Random springs in a harmonic triangular lattice: the zero-point energy

Atoms of mass 1 (A) and 1/2 (B) on an infinite triangular lattice whose B atoms form a kagome net, with A atoms in its hexagons move in two dimensions. A spring along the unit vector d costs ½K(d·(x_i − x_j))², with K = 1 to first neighbours (3 springs per atom). Independently, with probability 3/4, each spring has its stiffness multiplied by 4.
Bound the quantum ground-state energy per atom, e, with ħ = 1.

Bounds and ranges, including those in percent, are rounded outwards (lower ends down, upper ends up). Gaps and other percentages come from the printed bounds.

Let ξ = 1 or 4 be the factor on a spring's stiffness, so that ξ_k = ⟨ξᵏ⟩ = 13/4, 49/4, 193/4, 769/4. With D the force-constant matrix in mass-weighted coordinates, e = ½ tr √D per atom. This is 2.1509 to 2.1514 if every ξ = 1, and 4.3019 to 4.3027 if every ξ = 4. It is jointly concave in the ξ's and, as a trace norm, jointly convex in their square roots. By Jensen's inequality, the uniform crystal with ξ = 13/4 gives e ≤ 3.879, and that with ξ = 49/16 = ⟨√ξ⟩² gives e ≥ 3.764. The latter is also the energy of two pure domains, up to rounding.

At most μ₀ = 2 modes per atom can have ω > 0. The moments μ_k = tr Dᵏ per atom are sums over closed walks on the springs. Staying on one has the weight K(1/m_i + 1/m_j), and stepping to another at the same atom ±K/m times the cosine of their angle. Using one spring j times brings a factor ξ_j:
μ₁ = (21/2)ξ₁ = 273/8
μ₂ = (75/2)ξ₂ + 39ξ₁² = 13941/16
μ₃ = (273/2)ξ₃ + 423ξ₁ξ₂ + (165/2)ξ₁³ = 3361137/128
μ₄ = (1011/2)ξ₄ + 2076ξ₁ξ₃ + (8943/8)ξ₂² + (8337/4)ξ₁²ξ₂ + (87/8)ξ₁⁴ ≈ 861371.9

Now 2e sums ω over the modes, and μ_k sums ω²ᵏ. By Hölder's inequality, e ≤ ½√(μ₀μ₁) ≤ 4.1307 and e ≥ ½√(μ₁³/μ₂) ≥ 3.3766. Polynomials that are nonnegative for ω ≥ 0 and have no odd power beyond ω, summed over the modes, do better:
(ω − 3)²(ω − 6)²(ω² + 18ω + 99) = ω⁶ − 108ω⁴ + 6075ω² − 26244ω + 32076 ≥ 0, so 52488e ≤ 32076μ₀ + 6075μ₁ − 108μ₂ + μ₃, or e ≤ 3.8794.
ω(ω − 4)²(ω − 6)²(31ω³ + 620ω² + 4444ω + 12000) = 31ω⁸ − 3368ω⁶ + 137968ω⁴ − 3200256ω² + 6912000ω ≥ 0, so 13824000e ≥ 3200256μ₁ − 137968μ₂ + 3368μ₃ − 31μ₄, or e ≥ 3.6699.

Such polynomials with n double roots need the moments up to μ_2n, and the best roots are Gauss nodes. The moments are exact, from an expansion in the fluctuations of ξ with the listed number of terms.
n | μ_2n/μ_(2n−1) | terms | e ≥ | e ≤ | gap/upper bound | seconds from n − 1 to n
2 | 32.8 | 2640 | 3.681 | 3.874 | 5.0% | 0.007
3 | 35.8 | 29756 | 3.760 | 3.838 | 2.0% | 0.05
4 | 37.5 | 311236 | 3.787 | 3.828 | 1.1% | 0.7
5 | 38.7 | 3140092 | 3.8004 | 3.8228 | 0.59% | 14
In all, 3.8004 ≤ e ≤ 3.8228.

The random mixture lies 0.9% to 1.6% above two pure domains. At other probabilities, with n = 4 or the domains for the lower bound:
probability | μ₁ | μ₂ | e ≥ | e ≤ | excess over domains
0.1 | 13.65 | 159.66 | 2.366 (domains) | 2.401 | at most 1.5%
0.25 | 18.375 | 297.5625 | 2.701 | 2.751 | 0.4% to 2.4%
0.5 | 26.25 | 562.5 | 3.260 | 3.307 | 1.0% to 2.5%
0.9 | 38.85 | 1077.66 | 4.087 | 4.122 | at most 0.87%